Charge transfer with three strictly correlated electrons on 11 sites of a square lattice

A finite lattice model has three electrons, at most one per site. The sites are A (0,0), B (1,1), C (2,1), D (5,0), E (6,0), F (7,0), G (5,1), H (6,1), J (7,1), K (6,2), L (7,2):

  A         D E F
    B C     G H J
              K L

The softened Coulomb pair energy 120/√(r² + 1) is rounded to w = 85, 69, 54, 49, 40, 38, 36, 29, 28, 24, 23, 20, 19, 19, 17, 17, 16 at squared distances r² = 1, 2, 4, 5, 8, 9, 10, 16, 17, 25, 26, 36, 37, 40, 49, 50, 53. For 0 ≤ x ≤ 0.5 the mean occupations are ρ = A 0.3, B 0.3, C 0.2, D 0.5 − x, E 0.3, F x, G 0.3, H 0.6 − x, J 0.2, K 0.3, L x. A plan is a mixture of configurations (lists of occupied sites) with these means, and V(x) is the least mean repulsion of any plan.

The pair energies are
   B  C  D  E  F  G  H  J  K  L
A 69 49 24 20 17 23 19 17 19 16
B    85 28 23 19 29 24 20 23 19
C       36 28 23 38 29 24 28 23
D          85 54 85 69 49 49 40
E             85 69 85 69 54 49
F                49 69 85 49 54
G                   85 54 69 49
H                      85 85 69
J                         69 85
K                            85

Lower bounds. For a potential u on the sites, let c be the least of repulsion minus summed u over the 165 configurations. Averaging over a plan gives V(x) ≥ c + Σ u_i ρ_i(x), a line of slope u_F + u_L − u_D − u_H. Each u below is optimal at the stated x, and a configuration that attains c is in brackets.
1. At x = 0, u = (0, 9, 19, 86, 97, 72, 101, 120, 87, 88, 63) has c = 112 − 206 = −94 (ADH) and Σuρ = 224.7 − 71x, so V ≥ 130.7 − 71x.
2. At x = 0.5, u = (0, 6, 15, 66, 83, 75, 75, 102, 91, 82, 74) has c = 93 − 165 = −72 (AEK) and Σuρ = 189.2 − 19x, so V ≥ 117.2 − 19x.
3. Lines 1 and 2 cross at x ≈ 0.26, where u = (0, 9, 18, 75, 80, 66, 84, 101, 74, 75, 66) has c = 112 − 176 = −64 (ADH) and Σuρ = 190.9 − 44x, so V ≥ 126.9 − 44x.
4. Lines 1 and 3 cross at x ≈ 0.14, where u = (0, 9, 19, 82, 93, 72, 97, 119, 86, 87, 66) has c = 112 − 201 = −89 (ADH) and Σuρ = 219.2 − 63x, so V ≥ 130.2 − 63x.
5. Lines 2 and 3 cross at x ≈ 0.39, where u = (0, 8, 17, 69, 73, 64, 78, 94, 70, 73, 64) has c = 94 − 148 = −54 (AGJ) and Σuρ = 177.9 − 35x, so V ≥ 123.9 − 35x.
6. Lines 1 and 4 cross at x ≈ 0.06, where u = (0, 9, 19, 83, 94, 72, 98, 120, 87, 88, 66) has c = 112 − 203 = −91 (ADH) and Σuρ = 221.4 − 65x, so V ≥ 130.4 − 65x.
7. Lines 3 and 4 cross at x ≈ 0.17, where u = (0, 9, 19, 76, 81, 66, 91, 107, 74, 81, 66) has c = 112 − 183 = −71 (ADH) and Σuρ = 199.4 − 51x, so V ≥ 128.4 − 51x.
8. Lines 3 and 5 cross at x ≈ 0.33, where u = (0, 8, 17, 72, 76, 64, 81, 97, 70, 73, 64) has c = 112 − 169 = −57 (ADH) and Σuρ = 183 − 41x, so V ≥ 126 − 41x.
9. Lines 2 and 5 cross at x ≈ 0.42, where u = (0, 7, 16, 68, 83, 74, 77, 103, 89, 82, 73) has c = 93 − 165 = −72 (AEK) and Σuρ = 191.5 − 24x, so V ≥ 119.5 − 24x.
10. Lines 3 and 7 cross at x ≈ 0.21, where u = (0, 9, 19, 76, 81, 66, 86, 102, 74, 76, 66) has c = 112 − 178 = −66 (ADH) and Σuρ = 193.4 − 46x, so V ≥ 127.4 − 46x.
11. Lines 2 and 9 cross at x = 0.46, where u = (0, 7, 16, 67, 84, 75, 77, 104, 91, 83, 74) has c = 93 − 167 = −74 (AEK) and Σuρ = 192.6 − 22x, so V ≥ 118.6 − 22x.

Upper bounds. At both ends, and wherever the highest line changes, a plan attains it:
x = 0: 0.3 BDH + 0.1 ADH + 0.1 AGH + 0.1 AGJ + 0.1 CEH + 0.1 CEK + 0.1 DJK + 0.1 EGK costs 0.3·121 + 0.1·112 + 0.1·127 + 0.1·94 + 0.1·142 + 0.1·110 + 0.1·167 + 0.1·192 = 130.7.
Lines 1 and 6, x = 0.3/6 = 0.05: 0.25 BDH + 0.15 CEK + 0.1 ADH + 0.1 AGH + 0.1 AGJ + 0.1 DJK + 0.05 BEH + 0.05 CEH + 0.05 EGL + 0.05 FGK costs 0.25·121 + 0.15·110 + 0.1·112 + 0.1·127 + 0.1·94 + 0.1·167 + 0.05·132 + 0.05·142 + 0.05·167 + 0.05·167 = 127.15.
Lines 6 and 4, x = 0.2/2 = 0.1: 0.2 AGJ + 0.2 BDH + 0.2 CEK + 0.1 ADH + 0.1 BEH + 0.1 DHL + 0.1 FGK costs 0.2·94 + 0.2·121 + 0.2·110 + 0.1·112 + 0.1·132 + 0.1·178 + 0.1·167 = 123.9.
Lines 4 and 7, x = 1.8/12 = 0.15: 0.2 AGJ + 0.15 BDH + 0.15 BEK + 0.1 ADH + 0.1 CEK + 0.1 CFH + 0.1 DHL + 0.05 EGL + 0.05 FGK costs 0.2·94 + 0.15·121 + 0.15·100 + 0.1·112 + 0.1·110 + 0.1·121 + 0.1·178 + 0.05·167 + 0.05·167 = 120.75.
Lines 7 and 10, x = 1/5 = 0.2: 0.2 AGJ + 0.2 BEK + 0.1 ADH + 0.1 BDH + 0.1 CFH + 0.1 CHL + 0.1 DFK + 0.1 EGL costs 0.2·94 + 0.2·100 + 0.1·112 + 0.1·121 + 0.1·121 + 0.1·121 + 0.1·152 + 0.1·167 = 118.2.
Lines 10 and 3, x = 0.5/2 = 0.25: 0.25 BEK + 0.2 AGJ + 0.1 ADH + 0.1 CFH + 0.1 FGL + 0.05 BDH + 0.05 CEL + 0.05 CHL + 0.05 DFK + 0.05 DHL costs 0.25·100 + 0.2·94 + 0.1·112 + 0.1·121 + 0.1·152 + 0.05·121 + 0.05·100 + 0.05·121 + 0.05·152 + 0.05·178 = 115.9.
Lines 3 and 8, x = 0.9/3 = 0.3: 0.2 AGJ + 0.2 BEK + 0.1 ADH + 0.1 BEL + 0.1 CFH + 0.1 CHL + 0.1 DFK + 0.1 FGL costs 0.2·94 + 0.2·100 + 0.1·112 + 0.1·91 + 0.1·121 + 0.1·121 + 0.1·152 + 0.1·152 = 113.7.
Lines 8 and 5, x = 2.1/6 = 0.35: 0.2 AGJ + 0.15 BEK + 0.15 BEL + 0.15 CFH + 0.15 DFK + 0.05 AGL + 0.05 AHL + 0.05 CHL + 0.05 FGL costs 0.2·94 + 0.15·100 + 0.15·91 + 0.15·121 + 0.15·152 + 0.05·88 + 0.05·104 + 0.05·121 + 0.05·152 = 111.65.
Lines 5 and 9, x = 4.4/11 = 0.4: 0.2 AGJ + 0.2 BEL + 0.1 AHL + 0.1 BEK + 0.1 CFH + 0.1 CFK + 0.1 DFK + 0.1 FGL costs 0.2·94 + 0.2·91 + 0.1·104 + 0.1·100 + 0.1·121 + 0.1·100 + 0.1·152 + 0.1·152 = 109.9.
Lines 9 and 11, x = 0.9/2 = 0.45: 0.25 BEL + 0.2 CFK + 0.15 AGJ + 0.15 FGL + 0.05 AEK + 0.05 AFH + 0.05 AHL + 0.05 BFH + 0.05 DJK costs 0.25·91 + 0.2·100 + 0.15·94 + 0.15·152 + 0.05·93 + 0.05·105 + 0.05·104 + 0.05·112 + 0.05·167 = 108.7.
Lines 11 and 2, x = 1.4/3 = 7/15: 4/15 BEL + 0.2 CFK + 1/6 FGL + 2/15 AGJ + 1/15 AFH + 1/30 AEK + 1/30 AHJ + 1/30 AHL + 1/30 BFK + 1/30 DJK costs (4/15)·91 + 0.2·100 + (1/6)·152 + (2/15)·94 + (1/15)·105 + (1/30)·93 + (1/30)·121 + (1/30)·104 + (1/30)·91 + (1/30)·167 = 325/3.
x = 0.5: 0.3 BEL + 0.2 CFK + 0.2 FGL + 0.1 AFK + 0.1 AGJ + 0.1 AHJ costs 0.3·91 + 0.2·100 + 0.2·152 + 0.1·85 + 0.1·94 + 0.1·121 = 107.7.
Mixing neighbouring plans attains it in between, so V is exact throughout. Its greatest sag below its end-to-end chord is 3.3, and relative to that the largest gap was 97% with 2 lines, 19% with 3, 15% with 4, 8.6% with 5 or 6, 6.3% with 7 or 8, 2.2% with 9 and 0.61% with 10.

At a kink two potentials are optimal, so their difference stops a combination of counts n from fluctuating:
x | slope | in every optimal plan
0.05 | −71 → −65 | n(L) − n(DEG) = −1
0.1 | −65 → −63 | n(ABCFL) = 1
0.15 | −63 → −51 | n(ABCL) − n(EHJ) = 0
0.2 | −51 → −46 | n(GHK) = 1
0.25 | −46 → −44 | n(ABFJL) − n(G) = 1
0.3 | −44 → −41 | 4n(A) + 3n(BC) + 2n(FKL) + n(DG) = 5, and also n(BCDG) = 1
0.35 | −41 → −35 | n(DEGH) = 1
0.4 | −35 → −24 | 20n(J) + 11n(EF) + 10n(HKL) + n(A) = 21, and also n(AEF) = 1
0.45 | −24 → −22 | n(J) − n(ABCG) − 2n(D) = −1
7/15 | −22 → −19 | n(AFJL) − n(GH) = 1
For any bias b between −63 and −51, V(x) − bx is least at x = 0.15.